Closed-walk bounds for the Kitaev model on a modulated honeycomb lattice, K = (1, 2)

Spins 1/2, with their three Pauli matrices Γ, sit on an infinite honeycomb lattice with a periodic pattern of couplings. Its 2D cell has eight sites (A1 to A6, B1, B2), and A4(0,−1) is A4 shifted by (0,−1) cells. Each cell's twelve bonds form two symmetry classes:
class 1, K₁ = 1: A1–B1, A2–B1, A3–B2, A4–B2, A5–B1, A6–B2 (making three-arm stars)
class 2, K₂ = 2: A1–A4(0,−1), A1–A6, A2–A3, A2–A4(−1,0), A3–A5(0,1), A5–A6(−1,0) (making hexagons)
A site uses a different Γ for each of its bonds in H = Σ K ΓᵢΓⱼ. Bound the ground-state energy per site, e, without assuming a flux sector.

Bounds are rounded outwards (lower ones down, upper ones up), and any percentage after “over” down. Gaps come from the printed bounds.

Kitaev's mapping turns H into free Majorana fermions with conserved bond signs uᵢⱼ = −uⱼᵢ = ±1. For the best signs, e = −⟨|ε|⟩/2, averaged over the eigenvalues ε of Mᵢⱼ = iKuᵢⱼ. Row sums show |ε| ≤ 5. The moments μₙ = ⟨εⁿ⟩ count closed walks, and odd loops cancel against their reverses. Let w₁, w₂, w₃, w₄ be the mean product of iu around these loops, from −1 (π flux) to 1:
w₁: A1–A6–A5(1,0)–A3(1,−1)–A2(1,−1)–A4(0,−1), one hexagon a cell
w₂: A1–A6–B2–A3–A2–B1, three hexagons a cell
w₃: A1–B1–A2–A3–B2–A6–A5(1,0)–A3(1,−1)–A2(1,−1)–A4(0,−1), six decagons a cell
w₄: A1–A6–B2–A3–A2–B1–A5–A3(0,−1)–B2(0,−1)–A4(0,−1), six decagons a cell
With ΣK² = 9 at A1 and 3 at B1,
  μ₂ = 15/2
  μ₄ = 201/2
  μ₆ = 3063/2 + 96w₁ + 18w₂
  μ₈ = 49425/2 + 3840w₁ + 720w₂
  μ₁₀ = 824655/2 + 105120w₁ + 20970w₂ + 960w₃ + 240w₄

Cauchy–Schwarz gives e ≥ −√μ₂/2 ≥ −1.3694. An even polynomial that touches t = |ε| from above at 2 and 4 uses more:
  2816 + 1200t² − 48t⁴ + t⁶ − 3456t = (t − 2)²(t − 4)²(44 + 12t + t²) ≥ 0.
Averaging gives 3456⟨|ε|⟩ ≤ 17047/2 + 96w₁ + 18w₂, which is at most 17275/2, at w₁ = 1 and w₂ = 1. So e ≥ −17275/13824 > −1.2497.

For a trial sector, take u = 1 along each bond as listed, but −1 on A3–A5(0,1), repeated in every cell. Then w₁ = 1, w₂ = 1, w₃ = 1 and w₄ = 1, and this sector has μ₄ = 201/2 and μ₆ = 3291/2. Hölder's inequality gives e ≤ −√(μ₂³/μ₄)/2 ≤ −1.0244, and polynomials under |ε| of degree 8, 12, 16, 20 and 60 give −1.1529, −1.1680, −1.1819, −1.1917 and −1.2049. An uncertified band sum is −1.2053.

Any even polynomial above |ε| on [0, 5] bounds e from below once every loop is given its worst flux. A linear program picks one of each degree, and Sturm's theorem checks it. The last two columns describe the uncertified optimum, and like the gap they use the loop relations.
degree | loop types | e ≥ | with loop relations | relative gap to −1.2049 | touches at t | w₁, w₂, w₃, w₄
2 | 0 | −1.3694 | −1.3694 | 14% | 2.7 | –
4 | 0 | −1.2898 | −1.2898 | 7.0% | 2.2, 5.0 | –
6 | 2 | −1.2464 | −1.2464 | 3.4% | 1.7, 4.1 | 1, 1
8 | 2 | −1.2379 | −1.2379 | 2.7% | 1.6, 3.9, 5.0 | 1, 1
10 | 4 | −1.2205 | −1.2205 | 1.3% | 1.1, 2.7, 4.3 | 1, 1, 1, 1
12 | 6 | −1.2155 | −1.2148 | 0.82% | 0.9, 2.5, 4.3, 5.0 | 1, 1, 1, 1
14 | 16 | −1.2118 | −1.2104 | 0.46% | 0.8, 2.4, 4.0, 4.5 | 1, 1, 1, 1
16 | 26 | −1.2118 | −1.2093 | 0.37% | 0.7, 2.4, 3.8, 4.4, 5.0 | 1, 1, 1, 1
18 | 68 | −1.2118 | −1.2073 | 0.20% | 0.7, 2.2, 2.8, 4.2, 4.5 | 1, 1, 1, 1
20 | 135 | −1.2118 | −1.2070 | 0.17% | 0.7, 2.1, 2.8, 4.1, 4.5, 5.0 | 1, 1, 1, 1
The 9140 loop relations at degree 20 are among the linear inequalities that follow when two loops' signs fix that of a third.

The best lower bound is the table's entry for degree 20 with loop relations, from a separate polynomial that isn't printed. So −1.2070 ≤ e ≤ −1.2049. At degree 20 with the loop relations, w₁ ≤ 0.86 would force e ≥ −1.2048, so over 93% of those hexagons have zero flux; and w₂ ≤ 0.84 would force e ≥ −1.2047, so over 92% of those hexagons have zero flux; and w₃ ≤ 0.83 would force e ≥ −1.2047, so over 91% of those decagons have zero flux. Only w₁, w₂ and w₃ were tested in this way.